Raising a lower bound with T1 and T2 operators, a few at a time: 5 electrons in 4 orbitals of F···Cl···NH₂ with Cl 2.00 Å from F and 2.14 Å from N

The reacting complex F···Cl···NH₂, with Cl 2.00 Å from F and 2.14 Å from N, in a straight line. Its heavy atoms lie in the xy plane. We keep 5 electrons in 4 atom-centred combinations of ROHF/6-31G orbitals of the doublet, and freeze the other 30. They are 1 = p(Cl→F), 2 = p(F→Cl), 3 = pz(Cl), 4 = p(N).

Let a_p and b_p remove an up and a down electron from orbital p, and E_pq = a_p†a_q + b_p†b_q. Then H = Σ h_pq E_pq + ½ Σ (pq|rs) (E_pq E_rs − δ_qr E_ps) is defined by these rounded integrals, with h_pq = h_qp and (pq|rs) = (qp|rs) = (rs|pq). Any others are set to zero. That can drop small repulsion integrals, apart from their mean field, which we add to h. With that and the rounding, this H is only a model of the active space. Energies are in millihartree.
h11 = −1957, h22 = −1909, h33 = −1942, h44 = −1371, h12 = −155, h14 = −76, h24 = −1
(11|11) = 537, (11|22) = 317, (11|33) = 478, (11|44) = 273, (22|22) = 909, (22|33) = 266, (22|44) = 143, (33|33) = 541, (33|44) = 231, (44|44) = 689
(12|12) = 8, (13|13) = 30, (14|14) = 5, (24|24) = 2
(11|12) = 9, (11|24) = 2, (22|12) = 4, (22|24) = 3, (33|12) = 3, (44|12) = −23, (44|14) = −10, (44|24) = 5
(14|24) = −2

E₀ is the lowest energy of this finite-basis H for 5 electrons with total spin 1/2. ⟨H⟩ is linear in the moments γ_pq = ⟨E_pq⟩ and Γ(pq|rs) = ⟨E_pq E_rs⟩ − δ_qr γ_ps, the spin-free one- and two-electron reduced density matrices (RDMs). As H is real, we can take the state to be real, with γ_pq = γ_qp and Γ(pq|rs) = Γ(rs|pq) = Γ(qp|sr). Minimizing ⟨H⟩ over all values of the moments that meet a chosen set of necessary conditions is a semidefinite program, and gives a lower bound (the variational 2-RDM method, or bootstrap).

Our operators are the excitations E_pq, the triplet excitations M_pq = √6 b_p†a_q, the singlet pairs S_pq = b_q a_p + b_p a_q, the triplet pairs T_pq = √6 a_q a_p, the hole pairs S† and T†, and c_p = √2 a_p and c†. The square roots only clear fractions. Averaging a state over all directions of its spin leaves γ and Γ unchanged, so we always do so, for trial states too. Then γ and Γ determine the averages of our operators' products, through ⟨a_p†a_q⟩ = γ_pq/2, ⟨a_p†b_r†b_s a_q⟩ = [2Γ(pq|rs) + Γ(ps|rq)]/6 and ⟨a_p†a_r†a_s a_q⟩ = [Γ(pq|rs) − Γ(ps|rq)]/6, and the same with a and b exchanged.

The N-representability conditions that we impose are:
- Sum rules, two for the number of electrons and one for the total spin: Σ γ_pp = 5, Σ_r Γ(pq|rr) = 4γ_pq and Σ Γ(pq|qp) = −4.
- The square O†O has ⟨O†O⟩ ≥ 0 for every real combination O of the operators in a chosen basis, so that their moment matrix ⟨A†B⟩ is positive semidefinite. It has a block for each type of operator, and the constant 1 counts as type E. Complete blocks give the P (S, T), Q (S†, T†) and G (E, M) conditions.

For a cubic operator O, the three-body terms cancel in the anticommutator {O†, O} = O†O + OO†, which we take as its square. So ⟨{O†, O}⟩ ≥ 0 is one more condition on the same moments (Erdahl). Cubic operators in the basis get blocks of their own, with entries ⟨{A†, B}⟩. The blocks Ec and Ma hold the products E_pq c_r (spin 1/2) and M_pq a_r (spin 3/2), and if complete they give the T2 condition. Sc and Ta hold S_pq c_r (spin 1/2) and T_pq a_r (spin 3/2), and give T1. Not all are independent, as S_pq c_r + S_qr c_p + S_rp c_q = 0.

This H is small enough to diagonalize, so we do that first. To make a trial state, we take the main kets of the exact lowest state, and optimize and round their amplitudes. This trial state, which we don't normalize, gives an upper bound. In its kets, pq creates the singlet pair a_p†b_q† + a_q†b_p†, pp creates a_p†b_p†, and a lone p creates a_p†.
ψ = 200|22 33 4⟩ + 188|12 33 4⟩ + 70|11 33 4⟩ − 43|11 33 2⟩ + 38|22 33 1⟩ − 35|33 44 2⟩ − 26|14 33 2⟩ − 10|11 22 4⟩ − 10|33 44 1⟩
Its energy is U ≈ −6160.709, and its correlation energy, counted from the determinant of its most occupied natural orbitals, is 43. The orbitals hold 0.74, 1.28, 2.00 and 0.99 electrons, each rounded separately. By the gap we mean U minus the lower bound, and by a gain or loss a rise or fall of the lower bound. We also use E₀ to judge our progress and decide when to stop.

We start with every linear and quadratic operator in the basis. The bound is then −6161.374.

At each step we look for single operators or small groups that would rule out the current minimizer, and shortlist them, mainly by cheap estimates that use ψ. We try each candidate by solving again, and keep the one that raises the bound most per operator. Those that we show or work through are picked afterwards: the winner, and a sample that favours large gains and violations. Choices are made before rounding, and ties or very near ties are broken arbitrarily. Gains, losses and computed bounds follow from the rounded gaps, so a very small gain or loss shows as zero. Moments, matrix entries, weights and other diagnostics are each rounded from unrounded values, so they can disagree in the last digits, or show as zero when small. Numbers are computed in floating point unless they are called proved. Proved bounds are rounded outwards, and the windows between them come from the printed numbers, as do percentages. By the minimizer we mean the optimal moments, taken near their analytic centre if they aren't unique.

The dual solution is a certificate: it writes ⟨H⟩ as the bound plus nonnegative terms, such as weighted squares. A term's slack is its value in ψ, so the slacks add up to the gap and show where the bound, or ψ, falls short. In a tight certificate, an operator's square can therefore have a large weight only if the operator nearly annihilates ψ. A certificate's split into squares isn't unique, so squares that we quote in different places can come from different splits. If a square averages to −v at the minimizer, forcing it up to zero should raise the bound by about kv²/2, where k is its stiffness. A new operator often gains more than that, since it allows other squares too. One extra solve gives the stiffness of every square: 1/k = gᵀ(∇²Φ)⁻¹g, where g is the gradient of that average with respect to the independent moments, and Φ = −μ Σ log det is the interior-point solver's barrier, summed over the blocks and scalar inequalities, at the central path's point with μ = gap/200.

Step 1. The gap is 0.665. We try 14 candidates, and show 8.
Slack in each block or other part of the certificate, leaving out any that rounds to zero: E 0.04, M 0.46, S 0.11, S† 0.06.
Terms with most slack, taking at most one from each block: the square of M12 − 0.94 M21 + 0.82 M22 − 0.5 M11 + … with weight 30 has 0.33; the square of S22 − 0.91 S12 − 0.5 S44 + 0.34 S14 + … with weight 22 has 0.10.
add | lowest eigenvector of the enlarged matrix | eigenvalue −v | eigenvector's square in ψ | k | kv²/2 | gain
E33c4, E34c3 | 0.9 E34c3 + 0.4 E33c4 | −0.0011 | <0.00001 | 7000 | 0.004 | 0.006
E41c1, E42c1, E42c2, E42c4 | 0.6 E42c2 − 0.6 E41c1 − 0.5 E42c1 + 0.1 E42c4 | −0.0063 | 0.017 | 370 | 0.007 | 0.007
M11a4, M12a4, M21a2, M41a4 | 0.9 M21a2 − 0.3 M12a4 − 0.1 M41a4 + 0.09 M11a4 | −0.019 | 0.0053 | 2100 | 0.38 | 0.276
S11c2, S14c2, S24c1 | 0.8 S24c1 − 0.5 S14c2 − 0.3 S11c2 | −0.019 | 0.012 | 580 | 0.10 | 0.134
S11c4, S14c2, S22c4, S24c1 | 0.8 S24c1 + 0.4 S22c4 − 0.4 S11c4 − 0.2 S14c2 | −0.047 | 0.0028 | 71 | 0.078 | 0.111
S11c4, S22c4, S24c1 | 0.8 S24c1 + 0.4 S22c4 − 0.4 S11c4 | −0.042 | 0.0033 | 77 | 0.068 | 0.057
S12c4, S24c1 | 0.9 S24c1 + 0.3 S12c4 | −0.0048 | 0.0030 | 3100 | 0.036 | 0.061
S14c3, S44c3 | S44c3 − 0.3 S14c3 | −0.0051 | 0.00017 | 11000 | 0.14 | 0.069
We keep M11a4, M12a4, M21a2 and M41a4. The new certificate has M41a4 in the square of M21a2 − 0.31 M12a4 − 0.13 M41a4 + 0.09 M11a4, with weight 21.

Step 2. The gap is 0.389. We try 19 candidates, and show 12.
Slack by part: E 0.021, M 0.108, S 0.150, S† 0.050, Ma 0.060.
Terms with most slack: the square of S12 − 0.95 S22 + 0.69 S44 − 0.34 S14 + … with weight 26 has 0.13; the square of M21 − 0.79 M12 − 0.58 M22 + 0.56 M11 + … with weight 21 has 0.09.
(a) The minimizer has Γ(24|42) = −0.753 (−0.737 in ψ; coefficient 2 in ⟨H⟩, counting every term with this moment) and Γ(11|12) = 0.2247 (0.2265 in ψ; coefficient 18 in ⟨H⟩). For A = M21a2, B = M11a2, C = M12a4 and D = M41a4,
⟨{A†, A}⟩ = 3γ22 − Γ(11|22) − 2Γ(12|21) − 3Γ(22|22) = 0.1093
⟨{A†, B}⟩ = 3γ12 − 3Γ(11|12) − 3Γ(12|22) = −0.0313, ⟨{B†, B}⟩ = 3γ11 − 3Γ(11|11) − Γ(11|22) − 2Γ(12|21) = 0.0784
⟨{A†, C}⟩ = 3Γ(12|14) = 0.2544, ⟨{B†, C}⟩ = 3Γ(11|14) + Γ(12|24) − Γ(14|22) = −0.1732, ⟨{C†, C}⟩ = 3γ11 − 2Γ(11|22) − 2Γ(11|44) − Γ(12|21) − Γ(14|41) + Γ(22|44) − Γ(24|42) = 1.086
⟨{A†, D}⟩ = −Γ(22|44) − 2Γ(24|42) = 0.2543, ⟨{B†, D}⟩ = −Γ(12|44) − 2Γ(14|42) = −0.088, ⟨{C†, D}⟩ = −3Γ(12|14) = −0.254, ⟨{D†, D}⟩ = 3γ44 − Γ(11|44) − 2Γ(14|41) − 3Γ(44|44) = 2.59
So O = A − 0.5B − 0.35C − 0.15D has ⟨{O†, O}⟩ = −0.0034, against 0.0054 in ψ.
Adding M11a2 would give the enlarged matrix the lowest eigenvalue −0.0033, whose eigenvector's square has stiffness 6000, which suggests a gain of 0.033. It gains 0.048.
(b) The minimizer has Γ(14|33) = 0.424 (0.411 in ψ; coefficient 0 in ⟨H⟩) and Γ(14|44) = 0.073 (0.069 in ψ; coefficient −20 in ⟨H⟩). For A = S44c3 and B = S14c3,
⟨{A†, A}⟩ = 8 − 4γ33 − 8γ44 + 4Γ(33|44) + 4Γ(44|44) = 0.0837
⟨{A†, B}⟩ = −4γ14 + 2Γ(14|33) + 4Γ(14|44) = 0.2927, ⟨{B†, B}⟩ = 4 − 2γ11 − 2γ33 − 2γ44 + Γ(11|33) + 2Γ(11|44) + 2Γ(14|41) + Γ(33|44) = 0.995
So O = A − 0.3B has ⟨{O†, O}⟩ = −0.0024, against 0.00021 in ψ.
Adding S14c3 and S44c3 would give eigenvalue −0.0022 and stiffness 12000, so we expect 0.029. They gain 0.036, though neither helps alone.
(c) For A = E34c3 and B = E33c4,
⟨{A†, A}⟩ = 2γ33 − Γ(33|33) + Γ(33|44) + 2Γ(34|43) = 1.9950
⟨{A†, B}⟩ = −γ33 − Γ(33|33) = −3.9929, ⟨{B†, B}⟩ = 2γ33 + 2Γ(33|33) = 7.9858
So O = A + 0.5B has ⟨{O†, O}⟩ = −0.0015, against 0 in ψ.
Adding E33c4 and E34c3 would give eigenvalue −0.0012 and stiffness 9400, so we expect 0.007. They gain 0.007, though neither helps alone.
Gains from other candidates: M11a2, M22a4 and M42a4 → 0.117; M11a2, M41a2 and M42a4 → 0.058; M21a4 → 0.004; M22a4 → 0.016; M41a2 → 0.031; M42a4 → 0.027; S11c3, S14c3 and S44c3 → 0.049; S12c3, S14c3 and S44c3 → 0.042; S14c2, S24c1 and S44c1 → 0.016.
We keep M11a2, which takes two electrons from p(Cl→F) and p(F→Cl) and puts one into p(Cl→F).

Step 3. The gap is 0.341. We try 16 candidates, and show 7.
For A = E34c3 and B = E33c4,
⟨{A†, A}⟩ = 2γ33 − Γ(33|33) + Γ(33|44) + 2Γ(34|43) = 1.9949
⟨{A†, B}⟩ = −γ33 − Γ(33|33) = −3.9921, ⟨{B†, B}⟩ = 2γ33 + 2Γ(33|33) = 7.9843
So O = A + 0.5B has ⟨{O†, O}⟩ = −0.0011, against 0 in ψ.
Adding E33c4 and E34c3 would give eigenvalue −0.00092 and stiffness 7100, so we expect 0.003. They gain 0.004, though neither helps alone.
Other candidates:
add | eigenvector | −v | in ψ | k | kv²/2 | gain
M22a4, M41a2, M42a4 | 0.7 M11a2 − 0.4 M11a4 − 0.4 M22a4 − 0.3 M41a2 + … | −0.0061 | 0.0019 | 930 | 0.017 | 0.094
M22a4, M42a4 | 0.7 M11a2 − 0.5 M22a4 − 0.5 M11a4 − 0.1 M42a4 + … | −0.0043 | 0.00066 | 5100 | 0.047 | 0.069
M41a2 | 0.9 M21a2 − 0.3 M12a4 + 0.2 M41a2 − 0.1 M11a2 + … | −0.00086 | 0.0032 | 12000 | 0.004 | 0.010
M41a2, M42a4 | 0.6 M21a2 − 0.6 M11a2 + 0.4 M41a2 − 0.3 M12a4 + … | −0.0023 | 0.0064 | 820 | 0.002 | 0.010
S11c3, S14c3, S44c3 | S44c3 − 0.3 S14c3 + 0.04 S11c3 | −0.0032 | 0.00010 | 11000 | 0.056 | 0.080
S14c3, S44c3 | S44c3 − 0.3 S14c3 | −0.0028 | 0.00012 | 12000 | 0.047 | 0.065
We keep M22a4 and M42a4. The new certificate has M42a4 in the square of M11a2 − 0.5 M22a4 − 0.46 M11a4 − 0.16 M42a4 + 0.11 M21a2 + 0.06 M41a4 + …, with weight 23, and its cross terms with M42a4 supply −0.78 of the coefficient −4 of Γ(14|42) in ⟨H⟩.

Step 4. The gap is 0.272. We try 16 candidates, and show 7.
Terms with most slack: the square of M21 − 0.84 M12 − 0.66 M22 + 0.52 M11 + … with weight 13 has 0.06; the square of E22 − 0.74 E21 − 0.66 E44 − 0.44 E11 + … with weight 64 has 0.05.
(a) The minimizer has Γ(14|33) = 0.421 (0.411 in ψ; coefficient 0 in ⟨H⟩) and Γ(14|44) = 0.0715 (0.0692 in ψ; coefficient −20 in ⟨H⟩). For A = S44c3 and B = S14c3,
⟨{A†, A}⟩ = 8 − 4γ33 − 8γ44 + 4Γ(33|44) + 4Γ(44|44) = 0.0818
⟨{A†, B}⟩ = −4γ14 + 2Γ(14|33) + 4Γ(14|44) = 0.2860, ⟨{B†, B}⟩ = 4 − 2γ11 − 2γ33 − 2γ44 + Γ(11|33) + 2Γ(11|44) + 2Γ(14|41) + Γ(33|44) = 0.973
So O = A − 0.3B has ⟨{O†, O}⟩ = −0.0022, against 0.00021 in ψ.
Adding S14c3 and S44c3 would give eigenvalue −0.0021 and stiffness 19000, so we expect 0.042. They gain 0.062, though neither helps alone.
(b) The minimizer has Γ(34|43) = −0.980 (−0.984 in ψ; coefficient 0 in ⟨H⟩). For A = M33a4,
⟨{A†, A}⟩ = 3γ33 − 3Γ(33|33) − Γ(33|44) − 2Γ(34|43) = −0.0051
So O = A has ⟨{O†, O}⟩ = −0.0051, against 0 in ψ.
Adding M33a4 would give eigenvalue −0.0051 and stiffness 5700, so we expect 0.074. It gains 0.047.
Gains from other candidates: M41a2 → 0.025; S11c3, S14c3 and S44c3 → 0.072; S12c3, S14c3 and S44c3 → 0.070; S14c2, S22c1 and S24c1 → 0.049; S14c2, S24c1 and S44c1 → 0.049.
We keep M33a4, which takes two electrons from pz(Cl) and p(N) and puts one into pz(Cl). The new certificate has M33a4 in the square of M33a4 − 0.6 M11a2 + 0.35 M22a4 − 0.05 M12a4 + …, with weight 14, and its cross terms with M33a4 supply 1.3 of the coefficient 6 of Γ(12|33) in ⟨H⟩.

Step 5. The gap is 0.225. We try 11 candidates, and show 5.
The minimizer has Γ(14|33) = 0.419 (0.411 in ψ; coefficient 0 in ⟨H⟩) and Γ(14|44) = 0.0710 (0.0692 in ψ; coefficient −20 in ⟨H⟩). For A = S44c3 and B = S14c3,
⟨{A†, A}⟩ = 8 − 4γ33 − 8γ44 + 4Γ(33|44) + 4Γ(44|44) = 0.0818
⟨{A†, B}⟩ = −4γ14 + 2Γ(14|33) + 4Γ(14|44) = 0.2841, ⟨{B†, B}⟩ = 4 − 2γ11 − 2γ33 − 2γ44 + Γ(11|33) + 2Γ(11|44) + 2Γ(14|41) + Γ(33|44) = 0.960
So O = A − 0.3B has ⟨{O†, O}⟩ = −0.0023, against 0.00021 in ψ.
Adding S14c3 and S44c3 would give eigenvalue −0.0021 and stiffness 12000, so we expect 0.026. They gain 0.039, though neither helps alone.
Other candidates:
add | eigenvector | −v | in ψ | k | kv²/2 | gain
M21a4 | 0.8 M21a2 − 0.4 M11a2 + 0.3 M22a4 + 0.3 M21a4 + … | −0.0015 | 0.0037 | 4800 | 0.005 | 0.015
M41a2 | 0.6 M11a2 − 0.5 M21a2 − 0.3 M11a4 − 0.3 M41a2 + … | −0.0020 | 0.0030 | 6000 | 0.012 | 0.024
S14c2, S22c1, S44c1 | 0.7 S44c1 − 0.6 S22c1 − 0.3 S14c2 | −0.0057 | 0.0036 | 2000 | 0.032 | 0.043
S14c2, S24c1, S44c1 | 0.6 S24c1 + 0.6 S44c1 − 0.5 S14c2 | −0.0053 | 0.0055 | 1100 | 0.015 | 0.016
We keep M41a2, which takes two electrons from p(Cl→F) and p(F→Cl) and puts one into p(N).

Step 6. The gap is 0.201. We try 11 candidates, and show 7.
Slack by part: E 0.095, M 0.043, S 0.012, S† 0.034, T† 0.001, Ma 0.016.
The minimizer has Γ(12|41) = 0.169 (0.157 in ψ; coefficient 0 in ⟨H⟩). For A = S24c1, B = S14c2 and C = S44c1,
⟨{A†, A}⟩ = 4 − 2γ11 − 2γ22 − 2γ44 + Γ(11|22) + Γ(11|44) + 2Γ(22|44) + 2Γ(24|42) = 0.396
⟨{A†, B}⟩ = −2 + γ11 + γ22 + γ44 − Γ(11|44) + Γ(12|21) − Γ(14|41) − Γ(22|44) − Γ(24|42) = 0.5875, ⟨{B†, B}⟩ = 4 − 2γ11 − 2γ22 − 2γ44 + Γ(11|22) + 2Γ(11|44) + 2Γ(14|41) + Γ(22|44) = 0.888
⟨{A†, C}⟩ = −4γ24 + 2Γ(11|24) + 4Γ(24|44) = 0.1172, ⟨{B†, C}⟩ = 2γ24 + 2Γ(12|41) − 2Γ(24|44) = 0.1990, ⟨{C†, C}⟩ = 8 − 4γ11 − 8γ44 + 4Γ(11|44) + 4Γ(44|44) = 0.056
So O = A − 0.9B + 0.9C has ⟨{O†, O}⟩ = −0.0083, against 0.016 in ψ.
Adding S14c2, S24c1 and S44c1 would give eigenvalue −0.0038 and stiffness 1200, so we expect 0.009. They gain 0.010, though none of them helps alone.
Other candidates:
add | eigenvector | −v | in ψ | k | kv²/2 | gain
M21a4 | 0.6 M11a2 − 0.5 M22a4 − 0.4 M21a2 − 0.3 M21a4 + … | −0.0011 | 0.0020 | 6200 | 0.004 | 0.009
M32a3 | 0.8 M33a4 + 0.5 M32a3 + 0.2 M11a2 − 0.1 M22a4 + … | −0.00033 | 0.000019 | 12000 | 0.001 | 0.001
S11c3, S14c3, S22c3, S44c3 | 0.7 S44c3 + 0.5 S11c3 − 0.4 S14c3 − 0.2 S22c3 | −0.0024 | 0.00003 | 7100 | 0.020 | 0.040
S12c3, S14c3, S44c3 | S44c3 − 0.3 S14c3 + 0.009 S12c3 | −0.0012 | 0.00003 | 19000 | 0.014 | 0.037
S14c2, S22c1, S24c1, S44c1 | 0.5 S44c1 − 0.5 S14c2 − 0.5 S22c1 + 0.4 S24c1 | −0.015 | 0.0027 | 690 | 0.078 | 0.073
S14c2, S22c1, S44c1 | 0.7 S44c1 − 0.6 S22c1 − 0.3 S14c2 | −0.0050 | 0.0035 | 2500 | 0.031 | 0.037
We keep S14c2, S22c1, S24c1 and S44c1. To see why S24c1 and S14c2 go together, note that S24c1|12 33 4⟩ = S14c2|12 33 4⟩ and S24c1|14 33 2⟩ = S14c2|12 33 4⟩. In ψ, |12 33 4⟩ and |14 33 2⟩ have amplitudes 188 and −26, so they cancel in S24c1 − 0.86 S14c2. Its square averages to 0.034 in ψ, against 0.40 for S24c1 alone. The new certificate has S14c2 in the square of S44c1 − 0.91 S14c2 − 0.89 S22c1 + 0.77 S24c1, with weight 2.8, and its cross terms with S14c2 supply 3.9 of the coefficient 5 of Γ(14|41) in ⟨H⟩.

Step 7. The gap is 0.128. We try 17 candidates, and show 6.
Terms with most slack: the square of S44c1 − 0.91 S14c2 − 0.89 S22c1 + 0.77 S24c1 with weight 2.8 has 0.023; the square of S11 − 0.94 S12 + 0.59 S22 + 0.45 S44 + … with weight 13 has 0.021; the square of E44 − 0.22 E11 + 0.21 E14 − 0.76 + … with weight 218 has 0.019.
(a) The minimizer has Γ(12|24) = −0.1483 (−0.1462 in ψ; coefficient 0 in ⟨H⟩) and Γ(24|44) = 0.0665 (0.0656 in ψ; coefficient 10 in ⟨H⟩). For A = S44c2, B = S22c4 and C = S24c1,
⟨{A†, A}⟩ = 8 − 4γ22 − 8γ44 + 4Γ(22|44) + 4Γ(44|44) = 0.0955
⟨{A†, B}⟩ = 4γ24 − 4Γ(22|24) − 4Γ(24|44) = −0.3120, ⟨{B†, B}⟩ = 8 − 8γ22 − 4γ44 + 4Γ(22|22) + 4Γ(22|44) = 1.370
⟨{A†, C}⟩ = 2γ14 + 2Γ(12|24) − 2Γ(14|44) = −0.0218, ⟨{B†, C}⟩ = 2γ12 − 2Γ(12|22) + 2Γ(14|42) = −0.328, ⟨{C†, C}⟩ = 4 − 2γ11 − 2γ22 − 2γ44 + Γ(11|22) + Γ(11|44) + 2Γ(22|44) + 2Γ(24|42) = 0.404
So O = A + 0.3B + 0.3C has ⟨{O†, O}⟩ = −0.0042, against 0.00059 in ψ.
Adding S22c4 and S44c2 would give eigenvalue −0.0046 and stiffness 2900, so we expect 0.031. They gain 0.026, and separately they gain 0.001 and 0.007.
(b) The minimizer has Γ(12|14) = 0.0857 (0.0841 in ψ; coefficient 0 in ⟨H⟩). For A = S44c2, B = S44c1, C = S11c4 and D = S14c2,
⟨{A†, A}⟩ = 8 − 4γ22 − 8γ44 + 4Γ(22|44) + 4Γ(44|44) = 0.0955
⟨{A†, B}⟩ = −4γ12 + 4Γ(12|44) = −0.0414, ⟨{B†, B}⟩ = 8 − 4γ11 − 8γ44 + 4Γ(11|44) + 4Γ(44|44) = 0.0505
⟨{A†, C}⟩ = −4Γ(12|14) = −0.3427, ⟨{B†, C}⟩ = 4γ14 − 4Γ(11|14) − 4Γ(14|44) = 0.2106, ⟨{C†, C}⟩ = 8 − 8γ11 − 4γ44 + 4Γ(11|11) + 4Γ(11|44) = 1.372
⟨{A†, D}⟩ = −4γ14 + 2Γ(14|22) + 4Γ(14|44) = −0.0286, ⟨{B†, D}⟩ = 2γ24 + 2Γ(12|41) − 2Γ(24|44) = 0.1798, ⟨{C†, D}⟩ = 2γ12 − 2Γ(11|12) + 2Γ(14|42) = 0.471, ⟨{D†, D}⟩ = 4 − 2γ11 − 2γ22 − 2γ44 + Γ(11|22) + 2Γ(11|44) + 2Γ(14|41) + Γ(22|44) = 0.874
So O = A + 0.6B + 0.24C − 0.2D has ⟨{O†, O}⟩ = −0.0028, against 0.00068 in ψ.
Adding S11c4 and S44c2 would give eigenvalue −0.0027 and stiffness 2600, so we expect 0.009. They gain 0.017, and separately they gain 0.002 and 0.007.
Gains from other candidates: S11c2, S22c4 and S44c2 → 0.027; S11c4 and S22c4 → 0.007; S33c2 → 0.007; S44c2 → 0.007.
We keep S22c4 and S44c2. Note that S44c2|33 44 2⟩ = S22c4|22 33 4⟩. These kets have amplitudes −35 and 200 in ψ, so they cancel in S44c2 + 0.17 S22c4. Its square averages to 0.030 in ψ, against 0.094 for S44c2 alone. The new certificate has S22c4 in the square of S44c2 + 0.39 S24c1 + 0.37 S44c1 + 0.29 S22c4 + …, with weight 6.3.

Step 8. The gap is 0.102. We try 13 candidates, and show 7.
add | eigenvector | −v | in ψ | k | kv²/2 | gain
M21a4 | 0.7 M11a2 − 0.5 M22a4 − 0.3 M21a4 − 0.3 M12a4 + … | −0.00090 | 0.00037 | 10000 | 0.004 | 0.007
S11c2 | 0.6 S24c1 − 0.5 S14c2 − 0.4 S22c1 + 0.2 S11c2 + … | −0.00033 | 0.0028 | 3600 | <0.001 | 0.001
S11c2, S33c1 | 0.7 S11c2 + 0.6 S24c1 − 0.3 S14c2 + 0.2 S22c4 + … | −0.0024 | 0.00092 | 840 | 0.002 | 0.013
S11c2, S33c1, S33c2 | 0.6 S11c2 + 0.6 S24c1 − 0.4 S14c2 − 0.3 S22c1 + … | −0.0027 | 0.0012 | 920 | 0.003 | 0.036
S11c4 | 0.8 S24c1 + 0.4 S22c4 − 0.3 S11c4 − 0.2 S44c1 + … | −0.0016 | 0.0021 | 360 | <0.001 | 0.001
S33c1, S33c2 | 0.8 S22c1 + 0.4 S14c2 − 0.4 S24c1 − 0.3 S44c1 + … | −0.0020 | 0.0013 | 11000 | 0.022 | 0.020
S33c2 | 0.6 S22c1 − 0.4 S44c1 + 0.4 S14c2 + 0.013 S33c2 + … | −0.00048 | 0.0022 | 44000 | 0.005 | 0.005
We keep S11c2, S33c1 and S33c2. The new certificate has S33c2 in the square of S22c1 − 0.71 S44c1 − 0.62 S44c2 + 0.06 S33c2 + …, with weight 14.

With 18 operators added, the bound is −6160.775 and the gap is 0.066. We stop here, because little is left to gain in this way.

To judge what completing one block would gain, we can add up kv²/2 over the negative eigenvectors that it would have at the last minimizer:
block | lowest eigenvalue | Σ kv²/2 | gain
Ec | −0.0011 | 0.052 | 0.038
Ma | −0.00061 | 0.002 | 0.006
Sc | −0.00088 | 0.015 | 0.029
Ta | 0.0030 | 0 | 0.000
Completing every cubic block would leave a gap of 0.019.

To see which of the first 7 choices still matter, we take each out of the final basis in turn:
operators | gain when added | loss if removed now
M11a4, M12a4, M21a2, M41a4 | 0.276 | 0.166
M11a2 | 0.048 | 0.076
M22a4, M42a4 | 0.069 | 0.085
M33a4 | 0.047 | 0.011
M41a2 | 0.024 | 0.006
S14c2, S22c1, S24c1, S44c1 | 0.073 | 0.135
S22c4, S44c2 | 0.026 | 0.033

Call an orbital full if it holds over 1.5 electrons in ψ, empty if under 0.5, and otherwise half-full. This is what the bound loses when a whole class of operators is taken out of the basis, leaving aside the constant and any linear operators:
block | takes electrons from | puts them into | operators | loss
Ma | half-full, half-full | half-full | 8 | 0.166
Ma | full, half-full | full | 1 | 0.011
Sc | half-full, half-full, half-full | – | 7 | 0.135
Sc | full, full, half-full | – | 2 | 0.035

The sum-of-squares certificate for the conditions that we chose, rounded to rational numbers and verified in exact arithmetic, proves E₀ ≥ −6160.776. These are some of its main squares:
weight | operator | slack
151 | S22† + 0.39 S12† + 0.06 S44† + 0.04 S11† + … | 0.004
45 | E22 − 0.99 E21 − 0.98 E11 + 0.34 E12 + … | 0.003
32 | S11† + 0.98 S12† + 0.29 S14† + 0.15 S33† + … | 0.0003
38 | M11a2 − 0.55 M22a4 − 0.51 M11a4 − 0.41 M33a4 + … | 0.006
14 | S22c1 − 0.68 S44c1 + 0.61 S11c2 − 0.6 S44c2 + … | 0.014
5.3 | S44c2 − 0.5 S44c1 + 0.34 S22c4 + 0.33 S14c2 + … | 0.003
The operator E22 − 1.4 E21 takes an electron from the antibonding combination of p(F→Cl) and p(Cl→F), φ2 − 1.4φ1 (where φ_p is orbital p), which holds only 0.13 electrons. So its square averages to only 0.39 in ψ, against 1.9 for E22 alone.
The operator S11† + 1.4 S12† puts an electron into the bonding combination of p(Cl→F) and p(F→Cl), φ1 + 1.4φ2, which already holds 1.89 electrons. So its square averages to only 0.24 in ψ, against 1.3 for S11† alone.
Note that M11a4|12 33 4⟩ = −M22a4|12 33 4⟩. So this ket of ψ is annihilated by M11a4 + M22a4. Its square averages to 0.14 in ψ, against 1.6 for M11a4 alone.

With the trial state, we have proved −6160.776 ≤ E₀ ≤ −6160.709, a window of 0.067, or 0.16% of ψ's correlation energy. Our earlier diagonalization gave E₀ ≈ −6160.725, so the lower bound is off by 0.051 and the upper by 0.016.